A moment bootstrap for the Hubbard model on the triangular lattice at n = 2/5

Spin-½ electrons move on an infinite two-dimensional lattice. The bond vectors, in the lattice basis, are (1,0), (0,1), (1,1). Each site has six bonds.

  H = −Σ_bonds t T_ij + Σ_sites U d_i,

with T_ij = Σ_σ (c†_iσ c_jσ + h.c.), n_i = n_i↑ + n_i↓ and d_i = n_i↑ n_i↓. Here t = 1 and U = 8. There are n = 2/5 electrons per site, and e is the ground-state energy per site. Which families of operators raise the lower bound on e most?

Bounds on e are rounded outwards (lower ones down, upper ones up), and a tiny safety margin can shift even round values. Gaps and percentages come from the rounded bounds.

For any operators O_a, the matrix ⟨O_a† O_b⟩ is positive semidefinite. The expectation values (moments) of a ground state averaged over the symmetries of H obey this. So the least energy of all symmetric moments that do, and that have the given density, is a lower bound, which a sum of squares certifies. Sites are named by position, so 10 is the site at (1,0). The equation of motion
  [c↑(11), H] = −[c↑(00) + c↑(01) + c↑(10) + c↑(12) + c↑(21) + c↑(22)] + 8 n↓(11) c↑(11)
suggests which O to try.

Positive density matrices on single bonds, kept throughout, give e ≥ −2.4001. At that optimum the amplitudes g = ⟨c†_i↑ c_j↑⟩ around a site have Σg² = 6 × 0.200² ≈ 0.240, above Pauli's limit ⟨n↑⟩(1 − ⟨n↑⟩) = 0.200 × 0.800 ≈ 0.160. Operators are taken from windows: those of radius 0 to 2, counted in bonds, around the sites 00 01 hold 2, 10 and 24 sites. Taking as O every c_i and c†_i in the largest window gives −1.7037. That optimum has Σg² = 6 × 0.142² ≈ 0.121. The site is empty, spin up, spin down or doubly occupied with probabilities 0.600, 0.200, 0.200 and 0, for which Cauchy–Schwarz allows 0.200(√0.600 + √0)² ≈ 0.120. Adding b_iσ = (2n_i,−σ − 1)c_iσ gives −1.5733. With windows of radius 0, 1 and 2 this bound is −2.4001, −1.6590 and −1.5733.

Upper bounds come from trial states. Uncorrelated sites, filled at random so as to minimize just the on-site terms, have energy 0. A Hartree–Fock state with no appreciable local spins and about equal densities on all sites gives e ≤ −1.3083. Separate strips holding 5/6 of the bonds, in matrix-product states of bond dimension 120, give e ≤ −1.2862. A gap is the distance from a lower bound to −1.3083, relative to the energy 1.3083 gained over the uncorrelated sites.

Each round now tries every remaining family and keeps the best. One-site operators fill the window of radius 2, and the others that of radius 1, which has 19 bonds. Here a pair i, j is a bond; a triple i, j, k is any three connected sites; l is two bonds from i; ñ_i = n_i − 1; S is the spin. Adjoints and all spin components are included. The 4-site ρ is the density matrix of the sites 00 01 10 11. Trials above a size limit were skipped. Each entry is the rise of the rounded lower bound, in percent of the distance 0.2650 from −1.5733 to the upper bound, and 0 stands for anything under 0.05.
family | new moments at first | round 1 | round 2 | round 3 | round 4 | round 5
{n_i, n_i², S_i, c†_i c_j} | 139 | 0.1 | 0 | 0.2 | 0.2 | 0
{c_i c_i, c_i c_j} | 55 | 0 | 0 | 0 | 0 | 0
ñ_i c_j | 105 | 9.3 | 1.3 | 0.9 | kept | kept
S_i c_j | 142 | 14.7 | kept | kept | kept | kept
c†_i c_j c_j | 106 | 0.9 | 0.2 | 0.3 | 0.5 | 0.3
{c†_i b_j, b†_i b_j} | 356 | 2.4 | 0 | 0 | 0 | 0
S_i b_j | 142 | 10.8 | 0.8 | 0.8 | 0.7 | 0.5
ñ_i b_j | 105 | 6.5 | 0.2 | 0.2 | 0.2 | 0.2
ñ_i ñ_j c_k | 1018 | 0 | 0 | not tried | not tried | not tried
ñ_i c_l | 157 | 0 | 0.2 | 0.5 | 0.9 | kept
S_i c_l | 210 | 0.6 | 1.4 | kept | kept | kept
4-site ρ | 261 | 0.5 | 0.3 | 0.5 | 0.2 | 0.1
Once S_i c_j is in, the gain from S_i c_l grows from 0.6% to 1.4%. Most of what S_i b_j offered in round 1 is also supplied by S_i c_j. Most of what ñ_i c_j offered in round 1 is also supplied by S_i c_j.

In the ladder each row adds to those above it. The last columns are some uncertified means at one optimum. Sums and limits use their unrounded values.
added | moments | largest matrix | seconds for this solve alone | lower bound | gap | d_i | T_ij | S_i·S_j | Σg² | its Cauchy–Schwarz limit
bonds only | 10 | 4 | <0.1 | −2.4001 | 83% | 0.000 | 0.800 | 0.000 | 0.240 | 0.120
c_i | 20 | 24 | <0.1 | −1.7037 | 30% | 0.000 | 0.568 | −0.020 | 0.121 | 0.120
b_i | 40 | 48 | <0.1 | −1.5733 | 20% | 0.004 | 0.536 | −0.106 | 0.108 | 0.139
S_i c_j | 182 | 86 | 0.4 | −1.5343 | 17% | 0.011 | 0.540 | −0.036 | 0.109 | 0.148
S_i c_l | 465 | 124 | 1 | −1.5306 | 17% | 0.011 | 0.540 | −0.034 | 0.109 | 0.149
ñ_i c_j | 702 | 162 | 4 | −1.5282 | 17% | 0.011 | 0.540 | −0.034 | 0.109 | 0.149
ñ_i c_l | 993 | 200 | 9 | −1.5258 | 17% | 0.012 | 0.540 | −0.033 | 0.109 | 0.149
S_i b_j | 1530 | 238 | 23 | −1.5246 | 17% | 0.012 | 0.540 | −0.034 | 0.109 | 0.150

From the bound −1.5246 after round 5, leaving out c_i costs 0.1224; b_i costs 0.0713; S_i c_j costs 0.0128; S_i c_l costs 0.0037; ñ_i c_j costs 0.0027; ñ_i c_l costs 0.0018; S_i b_j costs 0.0012.

The gap 0.2163 of the best bound splits among the terms of H by the difference of their uncertified means:
term | coefficient per site | mean in the bound | in the best trial state | part of the gap
d_i | 8 | 0.0120 | 0.0400 | 0.224
T_ij | −3 | 0.5401 | 0.5428 | −0.008

Result: −1.5246 ≤ e ≤ −1.3083, a gap of 17%.